One electron on the bare nuclei of C₄H₆O₂ (SMILES O=CC1COC1)

The 12 nuclei of C₄H₆O₂ are fixed by this idealized Z-matrix, in bohr and degrees:
O1
C2 O1 2.35
C3 C2 2.9 O1 126
C4 C3 2.9 C2 118 O1 −170
O5 C4 2.75 C3 92 C2 125
C6 O5 2.75 C4 91 C3 −5
H7 C2 2.1 O1 119 C3 180
H8 C3 2.05 C2 111 O1 60
H9 C4 2.05 C3 116 C2 10
H10 C4 2.05 C3 115 C2 −120
H11 C6 2.05 C3 116 C2 −10
H12 C6 2.05 C3 115 C2 120
One nonrelativistic electron in ℝ³ has H = −½Δ − Σ Zᵢ/rᵢ in atomic units. We enclose the deepest levels of this ion, C₄H₆O₂⁴⁵⁺.

Bounds are rounded outwards (lower ones down, upper ones up). Percentages come from the printed numbers.

Near a nucleus Z, the other 11 attract by Φ + U₁ + U₂ + …, where the multipole Uₗ has the angular mean square (Mₗrˡ)²/(2l+1), so M₁ is the field. Its 1s level should be near e = −Z²/2 − Φ. Distances are shown rounded, but all sums use them unrounded.
O1: Φ = 6/2.35 + 6/4.68 + 6/7.18 + 8/8.25 + 6/6.26 + 1/3.84 + 1/5.37 + 1/7.54 + 1/8.58 + 1/6.14 + 1/7.27 ≈ 7.594, so e ≈ −39.594. The fields, 1.1 from C2, 0.27 from C3, 0.15 from C6, 0.12 from O5 and 7 more, combine to M₁ = 1.81; M₂ = 0.547 and M₃ = 0.204.
C2: Φ = 8/2.35 + 6/2.9 + 6/4.97 + 8/6.42 + 6/5.01 + 1/2.1 + 1/4.11 + 1/5.22 + 1/6.41 + 1/5.28 + 1/6.44 ≈ 10.536, so e ≈ −28.536. The fields, 1.4 from O1, 0.71 from C3, 0.24 from C4, 0.24 from C6 and 7 more, combine to M₁ = 0.991; M₂ = 0.716 and M₃ = 0.337.
C3: Φ = 8/4.68 + 2×6/2.9 + 8/4.07 + 6/2.91 + 1/4.24 + 1/2.05 + 1/4.22 + 1/4.20 + 1/4.23 + 1/4.21 ≈ 11.545, so e ≈ −29.545. The fields, 0.71 from C2, 0.71 from C4, 0.71 from C6, 0.48 from O5 and 7 more, combine to M₁ = 0.969; M₂ = 0.368 and M₃ = 0.235.
C4: Φ = 8/7.18 + 6/4.97 + 6/2.9 + 8/2.75 + 6/3.92 + 1/5.20 + 1/4.11 + 2×1/2.05 + 1/5.28 + 1/5.45 ≈ 10.612, so e ≈ −28.612. The fields, 1.1 from O5, 0.71 from C3, 0.39 from C6, 0.24 from C2 and 7 more, combine to M₁ = 1.63; M₂ = 0.302 and M₃ = 0.250.
O5: Φ = 8/8.25 + 6/6.42 + 6/4.07 + 2×6/2.75 + 1/7.07 + 1/5.28 + 1/3.98 + 1/3.99 + 1/3.97 + 1/4.01 ≈ 9.078, so e ≈ −41.078. The fields, 0.79 from C4, 0.79 from C6, 0.36 from C3, 0.15 from C2 and 7 more, combine to M₁ = 1.89; M₂ = 0.374 and M₃ = 0.151.
C6: Φ = 8/6.26 + 6/5.01 + 6/2.91 + 6/3.92 + 8/2.75 + 1/6.37 + 1/4.10 + 1/5.30 + 1/5.43 + 2×1/2.05 ≈ 10.723, so e ≈ −28.723. The fields, 1.1 from O5, 0.71 from C3, 0.39 from C4, 0.24 from C2 and 7 more, combine to M₁ = 1.58; M₂ = 0.304 and M₃ = 0.248.

Cutting space into disjoint balls and their exterior, with Neumann conditions, lowers every level. For a nucleus alone in a ball of radius d, the slopes of hydrogen's regular s and p solutions at Zd give floors, in units of Z²: O (d = 0.7) has its first two levels above −0.503×64 and −0.181×64; C (d = 0.9) has its first two levels above −0.504×36 and −0.183×36; H (d = 0.6) has no level under −2.557. In O5's ball the others attract by at most Σ Z/(distance − 0.7) ≈ 8/7.55 + 6/5.72 + 6/3.37 + 2×6/2.05 + 1/6.37 + 1/4.58 + 1/3.28 + 1/3.29 + 1/3.27 + 1/3.31, which rounds up to 11.4. The exterior's potential is harmonic, so it is lowest on some ball's surface. For each ball, here are that attraction, the floors under its first two levels, and the floor under the potential on its surface.
ball | others | first | second | surface
O1 | 9.4 | −41.6 | −21.0 | −20.9
C2 | 14.9 | −33.1 | −21.5 | −21.6
C3 | 16.0 | −34.2 | −22.6 | −22.7
C4 | 14.8 | −33.0 | −21.4 | −21.5
O5 | 11.4 | −43.6 | −23.0 | −22.9
C6 | 15.0 | −33.2 | −21.6 | −21.7
H8 (the worst H) | 13.8 | −16.4 | – | −15.5
So at most 6 levels lie under ρ = −23, set by O5's second level, and the ground energy is at least −43.6, against −1058 for the united atom.

With that count, Temple's lower bound lies about σ²/(−23 − e) under the energy of a trial function with variance σ². A plain 1s has σ² ≈ M₁²/Z² + 9M₂²/2Z⁴ + 45M₃²/Z⁶. The factor 1 + Σ Uₗ(1/(lZ²) + r/((l+1)Z)), over l ≤ L, cancels those multipoles and gains about 9M₁²/4Z⁴ + 15M₂²/2Z⁶ + 525M₃²/8Z⁸.
O1: σ² ≈ 1.81²/64 + 0.547²/910 + 0.204²/5825 ≈ 0.052, and with every remainder bounded it is at most 0.052, costing 0.052/16.6 = 0.0031. Polarizing gains 0.0018 + 8.6×10⁻⁶ + 1.6×10⁻⁷, and leaves σ² ≤ 0.00048, 3.7×10⁻⁵, 2.7×10⁻⁵ for L = 1, 2, 3.
C2: σ² ≈ 0.991²/36 + 0.716²/288 + 0.337²/1037 ≈ 0.029, and with every remainder bounded it is at most 0.030, costing 0.030/5.54 = 0.0054. Polarizing gains 0.0017 + 8.2×10⁻⁵ + 4.4×10⁻⁶, and leaves σ² ≤ 0.0021, 0.00021, 5.4×10⁻⁵ for L = 1, 2, 3.
C3: σ² ≈ 0.969²/36 + 0.368²/288 + 0.235²/1037 ≈ 0.027, and with every remainder bounded it is at most 0.027, costing 0.027/6.55 = 0.0041. Polarizing gains 0.0016 + 2.2×10⁻⁵ + 2.2×10⁻⁶, and leaves σ² ≤ 0.00058, 9.5×10⁻⁵, 3.0×10⁻⁵ for L = 1, 2, 3.
C4: σ² ≈ 1.63²/36 + 0.302²/288 + 0.250²/1037 ≈ 0.074, and with every remainder bounded it is at most 0.075, costing 0.075/5.61 = 0.013. Polarizing gains 0.0046 + 1.5×10⁻⁵ + 2.4×10⁻⁶, and leaves σ² ≤ 0.00082, 0.00027, 0.00020 for L = 1, 2, 3.
O5: σ² ≈ 1.89²/64 + 0.374²/910 + 0.151²/5825 ≈ 0.056, and with every remainder bounded it is at most 0.057, costing 0.057/18.1 = 0.0031. Polarizing gains 0.0020 + 4.0×10⁻⁶ + 8.9×10⁻⁸, and leaves σ² ≤ 0.00025, 3.4×10⁻⁵, 2.9×10⁻⁵ for L = 1, 2, 3.
C6: σ² ≈ 1.58²/36 + 0.304²/288 + 0.248²/1037 ≈ 0.070, and with every remainder bounded it is at most 0.071, costing 0.071/5.72 = 0.012. Polarizing gains 0.0043 + 1.5×10⁻⁵ + 2.4×10⁻⁶, and leaves σ² ≤ 0.00078, 0.00025, 0.00018 for L = 1, 2, 3.

Lehmann's method treats the 6 functions together: if (H−λ)(H−ρ) is negative on the span of m of them, m levels lie between λ and ρ. Terms between sites are bounded by Cauchy–Schwarz. This and Ritz's upper bounds take 0.8 s of interval arithmetic. The table has each level's enclosure without polarization, its widths before rounding as L grows, and the best enclosure.
level | near | L=0 | widths at L=1, 2, 3 | best | width/Φ
1 | O5 | [−41.0809, −41.0777] | 1×10⁻⁵, 2×10⁻⁶, 1×10⁻⁶ | [−41.079691, −41.079689] | 2×10⁻⁵%
2 | O1 | [−39.5973, −39.5941] | 3×10⁻⁵, 2×10⁻⁶, 1×10⁻⁶ | [−39.595985, −39.595983] | 3×10⁻⁵%
3 | C3 | [−29.5493, −29.5451] | 9×10⁻⁵, 1×10⁻⁵, 5×10⁻⁶ | [−29.546823, −29.546817] | 5×10⁻⁵%
4 | C6 | [−28.736, −28.723] | 0.0001, 4×10⁻⁵, 3×10⁻⁵ | [−28.72768, −28.72765] | 0.0003%
5 | C4 | [−28.626, −28.611] | 0.0001, 4×10⁻⁵, 3×10⁻⁵ | [−28.61665, −28.61661] | 0.0004%
6 | C2 | [−28.5418, −28.5364] | 0.0004, 4×10⁻⁵, 1×10⁻⁵ | [−28.538228, −28.538217] | 0.0001%

The O levels spread over at least 1.48, from O5 up to O1. The C levels spread over at least 1.00, from C3 up to C2. To more digits C4's e is in [−28.6119723, −28.6119722], so level 5 lies between 0.00463 and 0.00468 below it. The balls' −43.6 was 6.1% too low.